Onsager's bound for 50 line charges in a round harmonic trap

50 classical line charges (or point vortices) move in a plane: 15 of kind A (charge q = 2, stiffness s = 1), 20 of kind B (charge q = 1, stiffness s = 3) and 15 of kind C (charge q = 1, stiffness s = 6). A pair at distance r has the energy −qq′ ln r, and the trap gives each particle qsρ²/2, where ρ is its distance from the centre. Enclose the lowest energy E₀.

Bounds are rounded outwards (lower ones down, upper ones up). Percentage gaps come from the printed bounds.

Onsager's idea is to smear each charge over a disc of radius a. By Newton's theorem that can only lower the repulsions, and it adds the self-energy q²(1/8 − ½ ln a). The result is a charged fluid, whose energy is convex in its density, so it can't lie below the fluid's equilibrium.

The fluid. A layer that encloses the charge y balances at ρ² = y/s, and adds (y/2)(1 − ln(y/s)) per unit charge, whose integral is y²(3/8 − ¼ ln(y/s)). Stiffer kinds lie inside, with empty gaps between them.
kind | y | ρ | energy
C | 0 to 15 | 0 to 1.581 | 32.834
B | 15 to 35 | 2.236 to 3.416 | −286.844
A | 35 to 65 | 5.916 to 8.062 | −2195.371
The total is −2449.381.

Smearing also raises a particle's trap energy by (1/4)qsa². The two costs are least at a² = q/s, when the disc has the fluid's density, and then total q²(3/8 − ½ ln a). The table uses the unrounded a.
kind | a | cost each | cost in all
A | 1.4142 | 0.80685 | 12.103
B | 0.5774 | 0.64965 | 12.993
C | 0.4082 | 0.82294 | 12.344
Subtracting 37.440 gives E₀ ≥ −2486.83.

The best of 300 numerical descents gives −2486.83 ≤ E₀ ≤ −2485.58. Its particles lie at these ρ:
kind | fluid | crystal | 2a | median distance to the nearest particle of any kind
A | 5.92–8.06 | 15 at 7.00 | 2.83 | 2.91
B | 2.24–3.42 | 20 at 2.78–2.93 | 1.15 | 0.90
C | 0.00–1.58 | 4 at 0.50, 11 at 1.18–1.26 | 0.82 | 0.67

Overlapping discs account for 10.5% of the gap (uncertified, from unrounded values): 20 BB pairs within 1.15, the closest at 0.90 (8.6%) and 22 CC pairs within 0.82, the closest at 0.67 (1.9%). The rest is the smeared crystal's energy above the fluid's. Relative to Σq² = 95, the gap is 1.3%. Other shapes, each at its best size, do no better:
smearing | lower bound | gap
hollow rings | −2491.41 | 6.1%
Gaussian clouds | −2488.66 | 3.2%
discs of one radius, 0.726 | −2500.2 | 15%